Finite-size gap criteria for a 4-state chain with a matrix-product ground state

On an infinite chain with the states |0⟩, |1⟩, |2⟩, |3⟩, Ω has amplitudes ⋯A(s₁)A(s₂)⋯, where
A(0) = [[0,1], [−1,0]]
A(1) = [[1,−1], [−1,1]]
A(2) = [[2,1], [0,1]]
A(3) = [[0,1], [0,1]]
In H = Σhᵢ, each h projects 2 adjacent sites on the kernel of their density matrix in Ω. Bound the bulk gap Δ.

All bounds are rounded outwards (lower ones down, upper ones up). The percentage width comes from the printed bounds, as does the percentage after “at least”, which is rounded down.

The entries of A(s₁)A(s₂) give the 2-site states that occur in Ω:
(1,1): −|00⟩ − |01⟩ + |10⟩ + 2|11⟩ + 2|12⟩ − |20⟩ + |21⟩ + 4|22⟩ − |30⟩ − |31⟩
(1,2): |01⟩ + |02⟩ + |03⟩ + |10⟩ − 2|11⟩ + 2|20⟩ − |21⟩ + 3|22⟩ + 3|23⟩ + |31⟩ + |32⟩ + |33⟩
(2,1): −|01⟩ − 2|02⟩ − |10⟩ − 2|11⟩ − 2|12⟩ − |20⟩ − |21⟩ − |30⟩ − |31⟩
(2,2): −|00⟩ + |01⟩ − |02⟩ − |03⟩ − |10⟩ + 2|11⟩ + |21⟩ + |22⟩ + |23⟩ + |31⟩ + |32⟩ + |33⟩
They span 4 of 16 dimensions. Products of length 1 span all 2×2 matrices and 2 sites have exactly 4 zero-energy states. So on any longer stretch those differ only by their end indices, and Ω is the infinite chain's only one. The range of h is the orthogonal complement, spanned by these vectors:
|13⟩
|01⟩ − |31⟩; |32⟩ − |33⟩; |01⟩ + |03⟩ − |20⟩; |01⟩ − |30⟩ − |32⟩; |02⟩ − |10⟩ − |30⟩; |10⟩ − |12⟩ + |21⟩; |10⟩ + |11⟩ − |12⟩ − |21⟩; |20⟩ − |23⟩ − |30⟩ + |32⟩; |01⟩ − |03⟩ + |10⟩ − |20⟩ − |21⟩; |01⟩ − |12⟩ + |22⟩ − |23⟩ + |30⟩ − |32⟩; 2|00⟩ + |21⟩ − |30⟩ + |32⟩

H² is H plus anticommutators, and only those of overlapping terms can be negative. Projectors obey {h₁,h₂} ≥ −c(h₁ + h₂), where c² is the largest eigenvalue x < 1 of h₁h₂. Its distinct blocks with such an x above 0:
On the 64 states connected to |000⟩ h₁ and h₂ have ranks 48 and 48; x = 0.322
So c ≤ 0.568: H² ≥ (1 − 2c)H has coefficient −0.136 and fails.

Finite-size criteria. Let εₘ be the least nonzero level of m consecutive terms. Here ε₄ ≥ 0.2666, so for weights wⱼ the translates of (Σwⱼhⱼ)² sum to at least ε₄(Σwⱼ)²H/4, by Cauchy–Schwarz. That sum counts the products of terms n apart with weight qₙ = Σwⱼwⱼ₊ₙ. Compared with q₁H², it lacks only products of commuting terms, which are ≥ 0, and h² = h bounds its excess.
Knabe's flat weights: w = (1, 1, 1, 1), q = (4, 3, 2, 1), so 3H² + H ≥ (4²/4)·0.2666H, and Δ ≥ 0.0221.
Gosset and Mozgunov's j(m + 1 − j): w = (2, 3, 3, 2), q = (26, 21, 12, 4), so 21H² + 5H ≥ (10²/4)·0.2666H, and Δ ≥ 0.0792.

The transfer map E(X) = ΣA(s)XA(s)ᵀ is [[5,1,1,4], [−1,3,0,1], [−1,0,3,1], [2,−1,−1,3]] on X₁₁,X₁₂,X₂₁,X₂₂. From (x − 3)(x − 7)(x² − 4x + 7) = 0 its top eigenvalue is λ = 7, with left eigenvector L = diag(1, 1) and right R = [[9,−1], [−1,5]]. The next in modulus is 3, so the correlation length is 1.18.

One site has density matrix [[7,2,2,3], [2,16,10,0], [2,10,21,4], [3,0,4,5]]/49. A single mode Σₓe^(ikx)(Oₓ − ⟨O⟩)Ω is orthogonal to Ω, so Δ is at most its energy f/S, where f and S are the Fourier sums over all x of ⟨O₀†HOₓ⟩ and of the connected Cₓ = ⟨O₀†Oₓ⟩. Cₓ and S come from unrounded values. The 9 best distinct bounds from the |s⟩⟨t|, with k the best multiple of π/2 or π/3 for each O:
O | ⟨O⟩ | C₀, C₁, C₂ | f | k | S | Δ ≤
|0⟩⟨1| | 2/49 | 780/2401, −4/2401, 12/2401 | 0.458 − 0.0996 cos k | 0 | 844/2401 | 1.02
|0⟩⟨2| | 2/49 | 0.427, 94/2401, 46/2401 | 0.5893 − 0.09709 cos k | 0 | 0.5767 | 0.854
|1⟩⟨0| | 2/49 | 339/2401, −4/2401, 12/2401 | 0.1623 − 0.05492 cos k | 0 | 403/2401 | 0.640
|1⟩⟨1| | 16/49 | 528/2401, 192/2401, 64/2401 | 0.212 + 0.0300 cos k | 0 | 0.433 | 0.559
|1⟩⟨2| | 10/49 | 929/2401, 40/2401, 0 | 0.532 − 0.0787 cos k | 0 | 975/2401 | 1.12
|1⟩⟨3| | 0 | 5/49, 0, 0 | 0.138 − 0.0294 cos k | 0 | 5/49 | 1.07
|2⟩⟨0| | 2/49 | 339/2401, 94/2401, 46/2401 | 0.1444 − 0.008379 cos k | 0 | 0.2910 | 0.468
|2⟩⟨2| | 3/7 | 12/49, 22/343, 18/2401 | 0.2756 + 0.02411 cos k | 0 | 18/49 | 0.816
|2⟩⟨3| | 4/49 | 229/2401, 54/2401, 2/343 | 0.1062 − 0.007537 cos k | 0 | 725/4802 | 0.654
Optimizing a plane wave of one tensor B that replaces the A's on 1, 2, 3, 4 sites (12, 48, 192, 768 parameters, 3 s) gives Δ ≤ 0.243, 0.235, 0.233, 0.233 at k = 0.

The lower bounds from each length follow. A semidefinite program also finds a γ for which H² − γH splits into positive m-term pieces and positive distant products, so Δ ≥ γ.
m | largest matrix | εₘ ≥ | Knabe | Gosset–Mozgunov | unknowns in the program | γ | seconds
2 | 64 | 0.4327 | none | none | 67 | 0.114 | 0.06
3 | 256 | 0.3089 | none | 0.0123 | 1830 | 0.202 | 4
4 | 1024 | 0.2666 | 0.0221 | 0.0792 | – | not run | 1

So 0.202 ≤ Δ ≤ 0.233, a width of 13% of the upper bound. The level ε₄ exceeds Δ by at least 14%.

Multiplying A(1) by t and rebuilding h gives these brackets, from γ on 3 terms and B on 3 sites:
t | correlation length | Δ
1/3 | 1.64 | 0.103 to 0.110
1/2 | 1.56 | 0.128 to 0.134
1 | 1.18 | 0.202 to 0.233
2 | 0.571 | 0.261 to 0.278
3 | 0.398 | 0.329 to 0.382